Ground state of 25 particles with the Coulomb repulsion 1/r on a ring torus

25 identical classical particles lie on the torus (ρ − 2)² + z² = 1 (ρ is the distance from the z axis). Each of the 300 pairs adds v = 1/r, with r the straight-line distance. Enclose the lowest energy E₀ over all configurations.

Bounds are rounded outwards (lower ones down, upper ones up). Gaps come from the printed bounds, and shares of the gap are rounded so that they add up.

The tangent in r² at r = 4.33 gives v ≥ 0.34642 − 0.006159r² (rounded outwards). All points lie in a ball of squared radius 9, so Σ_pairs r² ≤ 5625, and E₀ ≥ 69.2. A regular 25-gon at ρ = 3 has the distances 0.752, 1.492, 2.209, 2.891, 3.527, 4.107, 4.623, 5.066, 5.429, 5.706, 5.894, 5.988. Unrounded, they give v = 1.33, 0.670, 0.453, 0.346, 0.284, 0.243, 0.216, 0.197, 0.184, 0.175, 0.170, 0.167, so E₀ ≤ 110.9.

The best of 600 numerical descents (point group C2), with its particles grouped by place on the meridian, and with distances and energies from the unrounded positions:
particles | ρ | z | azimuths φ (°) | nearest r | Σv within
25 | 2.36 to 3 | −0.93 to 0.93 | 0 5 32 32 57 71 79 95 118 120 140 161 163 186 202 210 224 249 249 276 281 303 308 333 338 | 1.37 to 1.46 | 97.9503
The total, verified and rounded up, gives E₀ ≤ 97.951.

Let K(x, x′) = Σ_m K_m(s, s′) cos m(φ − φ′), s being the place on the meridian. If each K_m is a positive semidefinite form in a few functions of s, then Σ_ij K, with i = j included, is a sum of squares. Subtracting it and sharing the one-body terms among the pairs gives E₀ ≥ 300 min [v − 2K(x, x′) + W(x) + W(x′)] with W = −K(x, x)/24. With functions adapted to the trial configuration above, a semidefinite program picks K at sampled positions, and the minimum is then bounded rigorously on small cells that cover all positions. Its dual, the relaxed optimum, is a pair distribution that no configuration need have. The table gives its (uncertified) particle count and mean z. Gaps are relative to 25a|v′(a)| = 17.7, with a = 1.41 the median nearest distance.
functions for m = 0, 1, … | relaxed optimum | lower bound | gap | seconds
4 2 2 1 | 25 at ≈0 | 87.4 | 60% | 4.6
6 3 3 2 2 1 | 25 at ≈0 | 94.79 | 18% | 5.0
8 6 5 4 3 3 2 1 1 | 25 at ≈0 | 97.420 | 3.0% | 6.5
10 9 8 7 6 5 4 4 3 2 2 1 1 | 25 at ≈0 | 97.874 | 0.44% | 9.9
12 11 11 10 9 8 7 6 5 5 4 3 3 2 1 1 | 25 at ≈0 | 97.889 | 0.35% | 17

Of the best kernel's gap of 0.062 (with shares from unrounded values), 25% is the trial's Σ_ij K, led by m = 12 (7%), m = 4 (6%) and m = 11 (4%). Passing from sampled positions to whole cells loses 42%, and the rest is pairs above the minimum.

In all, 97.889 ≤ E₀ ≤ 97.951, a gap of 0.35% against the tangent's 162%.